Onsager's bound for 33 line charges in a round harmonic trap

33 classical line charges (or point vortices) move in a plane: 25 of kind A (charge q = 1) and 8 of kind B (charge q = 13). A pair at distance r has the energy −qq′ ln r, and the trap gives each particle qρ²/2, where ρ is its distance from the centre. Enclose the lowest energy E₀.

Bounds are rounded outwards (lower ones down, upper ones up). Gaps come from the printed bounds, and shares of the gap are rounded so that they add up.

Onsager's idea is to smear each charge over a disc of radius a. By Newton's theorem that can only lower the repulsions, and it adds the self-energy q²(1/8 − ½ ln a). The result is a charged fluid, whose energy is convex in its density, so it can't lie below the fluid's equilibrium.

The fluid. A layer that encloses the charge y balances at ρ² = y, and adds (y/2)(1 − ln y) per unit charge, whose integral is y²(3/8 − ¼ ln y). Here y runs from 0 to 129, so ρ runs from 0 to 11.3578 and the energy is −13977.66.

Smearing also raises a particle's trap energy by (1/4)qa². The two costs are least at a² = q, when the disc has the fluid's density, and then total q²(3/8 − ½ ln a). The table uses the unrounded a.
kind | a | cost each | cost in all
A | 1 | 0.375 | 9.38
B | 3.6056 | −44.99411 | −359.95
Subtracting (−350.57) gives E₀ ≥ −13627.09.

The best of 300 numerical descents gives −13627.09 ≤ E₀ ≤ −13625.81. Its particles lie at these ρ:
kind | fluid | crystal | 2a | median distance to the nearest particle of any kind
A | 0.00–11.36 | 5 at 3.12–3.69, 5 at 4.33–4.75, 1 at 9.39, 14 at 10.51–10.74 | 2.00 | 1.70
B | 0.00–11.36 | 1 at 1.33, 7 at 7.93–8.05 | 7.21 | 4.20

Overlapping discs account for 12.1% of the gap (uncertified, from unrounded values): 15 AA pairs within 2.00, the closest at 1.63 (1.6%); 35 AB pairs within 4.61, the closest at 4.17 (6.9%) and 9 BB pairs within 7.21, the closest at 6.70 (3.6%). The rest is the smeared crystal's energy above the fluid's. Relative to Σq² = 1377, the gap is 0.093%. Other shapes, each at its best size, do no better:
smearing | lower bound | gap
hollow rings | −13693.6 | 4.9%
Gaussian clouds | −13653.7 | 2.0%
discs of one radius, 3.267 | −13679.0 | 3.9%